One electron on the bare nuclei of C₃H₂FNO (SMILES N#CC(F)C=O)

The 8 nuclei of C₃H₂FNO are fixed by this idealized Z-matrix, in bohr and degrees:
N1
C2 N1 2.2
C3 C2 2.75 N1 180
F4 C3 2.6 C2 109
C5 C3 2.85 C2 109 F4 120
O6 C5 2.3 C3 124 C2 105
H7 C3 2.05 C2 111 F4 −120
H8 C5 2.1 C3 115 C2 −70
One nonrelativistic electron in ℝ³ has H = −½Δ − Σ Zᵢ/rᵢ in atomic units. We enclose the deepest levels of this ion, C₃H₂FNO⁴³⁺.

Bounds are rounded outwards (lower ones down, upper ones up). Percentages come from the printed numbers.

Near a nucleus Z, the other 7 attract by Φ + U₁ + U₂ + …, where the multipole Uₗ has the angular mean square (Mₗrˡ)²/(2l+1), so M₁ is the field. Its 1s level should be near e = −Z²/2 − Φ. Distances are shown rounded, but all sums use them unrounded.
N1: Φ = 6/2.2 + 6/4.95 + 9/6.30 + 6/6.47 + 8/7.95 + 1/5.998 + 1/6.93 ≈ 7.614, so e ≈ −32.114. The fields, 1.2 from C2, 0.24 from C3, 0.23 from F4, 0.14 from C5 and 3 more, combine to M₁ = 1.98; M₂ = 0.672 and M₃ = 0.272.
C2: Φ = 7/2.2 + 6/2.75 + 9/4.36 + 6/4.56 + 8/6.19 + 1/3.98 + 1/5.33 ≈ 10.478, so e ≈ −28.478. The fields, 1.4 from N1, 0.79 from C3, 0.47 from F4, 0.29 from C5 and 3 more, combine to M₁ = 0.308; M₂ = 1.06 and M₃ = 0.189.
C3: Φ = 7/4.95 + 6/2.75 + 9/2.6 + 6/2.85 + 8/4.55 + 1/2.05 + 1/4.19 ≈ 11.645, so e ≈ −29.645. The fields, 1.3 from F4, 0.79 from C2, 0.74 from C5, 0.39 from O6 and 3 more, combine to M₁ = 0.848; M₂ = 0.346 and M₃ = 0.362.
F4: Φ = 7/6.30 + 6/4.36 + 6/2.6 + 6/4.47 + 8/6.44 + 1/3.80 + 1/4.99 ≈ 7.846, so e ≈ −48.346. The fields, 0.89 from C3, 0.32 from C2, 0.30 from C5, 0.19 from O6 and 3 more, combine to M₁ = 1.76; M₂ = 0.443 and M₃ = 0.135.
C5: Φ = 7/6.47 + 6/4.56 + 6/2.85 + 9/4.47 + 8/2.3 + 1/4.01 + 1/2.1 ≈ 10.723, so e ≈ −28.723. The fields, 1.5 from O6, 0.74 from C3, 0.45 from F4, 0.29 from C2 and 3 more, combine to M₁ = 1.02; M₂ = 0.756 and M₃ = 0.369.
O6: Φ = 7/7.95 + 6/6.19 + 6/4.55 + 9/6.44 + 6/2.3 + 1/4.83 + 1/3.83 ≈ 7.642, so e ≈ −39.642. The fields, 1.1 from C5, 0.29 from C3, 0.22 from F4, 0.16 from C2 and 3 more, combine to M₁ = 1.90; M₂ = 0.590 and M₃ = 0.223.

Cutting space into disjoint balls and their exterior, with Neumann conditions, lowers every level. For a nucleus alone in a ball of radius d, the slopes of hydrogen's regular s and p solutions at Zd give floors, in units of Z²: F (d = 1.2) has its first two levels above −0.501×81 and −0.136×81; O (d = 1) has its first two levels above −0.501×64 and −0.159×64; N (d = 0.8) has its first two levels above −0.503×49 and −0.181×49; C (d = 0.9) has its first two levels above −0.504×36 and −0.183×36; H (d = 0.6) has no level under −2.557. In C3's ball the others attract by at most Σ Z/(distance − 0.9) ≈ 7/4.05 + 6/1.85 + 9/1.7 + 6/1.95 + 8/3.65 + 1/1.15 + 1/3.29, which rounds up to 16.8. The exterior's potential is harmonic, so it is lowest on some ball's surface. For each ball, here are that attraction, the floors under its first two levels, and the floor under the potential on its surface.
ball | others | first | second | surface
N1 | 10.0 | −34.7 | −18.9 | −18.8
C2 | 15.0 | −33.2 | −21.6 | −21.7
C3 | 16.8 | −35.0 | −23.4 | −23.5
F4 | 11.6 | −52.2 | −22.7 | −19.1
C5 | 15.4 | −33.6 | −22.0 | −22.1
O6 | 10.8 | −42.9 | −21.0 | −18.8
H7 (the worst H) | 13.9 | −16.5 | – | −15.6
So at most 6 levels lie under ρ = −23.5, set by C3's surface, and the ground energy is at least −52.2, against −968 for the united atom.

With that count, Temple's lower bound lies about σ²/(−23.5 − e) under the energy of a trial function with variance σ². A plain 1s has σ² ≈ M₁²/Z² + 9M₂²/2Z⁴ + 45M₃²/Z⁶. The factor 1 + Σ Uₗ(1/(lZ²) + r/((l+1)Z)), over l ≤ L, cancels those multipoles and gains about 9M₁²/4Z⁴ + 15M₂²/2Z⁶ + 525M₃²/8Z⁸.
N1: σ² ≈ 1.98²/49 + 0.672²/534 + 0.272²/2614 ≈ 0.081, and with every remainder bounded it is at most 0.081, costing 0.081/8.61 = 0.0094. Polarizing gains 0.0037 + 2.9×10⁻⁵ + 8.4×10⁻⁷, and leaves σ² ≤ 0.0014, 0.00017, 0.00013 for L = 1, 2, 3.
C2: σ² ≈ 0.308²/36 + 1.06²/288 + 0.189²/1037 ≈ 0.0066, and with every remainder bounded it is at most 0.0068, costing 0.0068/4.98 = 0.0014. Polarizing gains 0.00016 + 0.00018 + 1.4×10⁻⁶, and leaves σ² ≤ 0.0041, 8.1×10⁻⁵, 4.6×10⁻⁵ for L = 1, 2, 3.
C3: σ² ≈ 0.848²/36 + 0.346²/288 + 0.362²/1037 ≈ 0.021, and with every remainder bounded it is at most 0.021, costing 0.021/6.15 = 0.0034. Polarizing gains 0.0012 + 1.9×10⁻⁵ + 5.1×10⁻⁶, and leaves σ² ≤ 0.00056, 0.00019, 3.0×10⁻⁵ for L = 1, 2, 3.
F4: σ² ≈ 1.76²/81 + 0.443²/1458 + 0.135²/11810 ≈ 0.038, and with every remainder bounded it is at most 0.039, costing 0.039/24.8 = 0.0016. Polarizing gains 0.0011 + 2.8×10⁻⁶ + 2.8×10⁻⁸, and leaves σ² ≤ 0.00019, 1.1×10⁻⁵, 8.6×10⁻⁶ for L = 1, 2, 3.
C5: σ² ≈ 1.02²/36 + 0.756²/288 + 0.369²/1037 ≈ 0.031, and with every remainder bounded it is at most 0.032, costing 0.032/5.22 = 0.0061. Polarizing gains 0.0018 + 9.2×10⁻⁵ + 5.3×10⁻⁶, and leaves σ² ≤ 0.0023, 0.00025, 6.5×10⁻⁵ for L = 1, 2, 3.
O6: σ² ≈ 1.90²/64 + 0.590²/910 + 0.223²/5825 ≈ 0.057, and with every remainder bounded it is at most 0.057, costing 0.057/16.1 = 0.0035. Polarizing gains 0.0020 + 1.0×10⁻⁵ + 1.9×10⁻⁷, and leaves σ² ≤ 0.00057, 4.5×10⁻⁵, 3.3×10⁻⁵ for L = 1, 2, 3.

Lehmann's method treats the 6 functions together: if (H−λ)(H−ρ) is negative on the span of m of them, m levels lie between λ and ρ. Terms between sites are bounded by Cauchy–Schwarz. This and Ritz's upper bounds take 0.6 s of interval arithmetic. The table has each level's enclosure without polarization, its widths before rounding as L grows, and the best enclosure.
level | near | L=0 | widths at L=1, 2, 3 | best | width/Φ
1 | F4 | [−48.3476, −48.3460] | 8×10⁻⁶, 4×10⁻⁷, 3×10⁻⁷ | [−48.3471175, −48.3471171] | 5×10⁻⁶%
2 | O6 | [−39.6453, −39.6417] | 3×10⁻⁵, 3×10⁻⁶, 2×10⁻⁶ | [−39.643759, −39.643756] | 4×10⁻⁵%
3 | N1 | [−32.1235, −32.1140] | 0.0002, 2×10⁻⁵, 1×10⁻⁵ | [−32.11778, −32.11776] | 0.0003%
4 | C3 | [−29.6489, −29.6454] | 9×10⁻⁵, 3×10⁻⁵, 6×10⁻⁶ | [−29.646766, −29.646760] | 5×10⁻⁵%
5 | C5 | [−28.7291, −28.7229] | 0.0004, 5×10⁻⁵, 1×10⁻⁵ | [−28.72490, −28.72487] | 0.0003%
6 | C2 | [−28.4790, −28.4775] | 0.0008, 2×10⁻⁵, 1×10⁻⁵ | [−28.47790, −28.47788] | 0.0002%

The C levels spread over at least 1.16, from C3 up to C2. To more digits N1's e is in [−32.1140484, −32.1140483], so level 3 lies between 0.00371 and 0.00374 below it. The balls' −52.2 was 8.0% too low.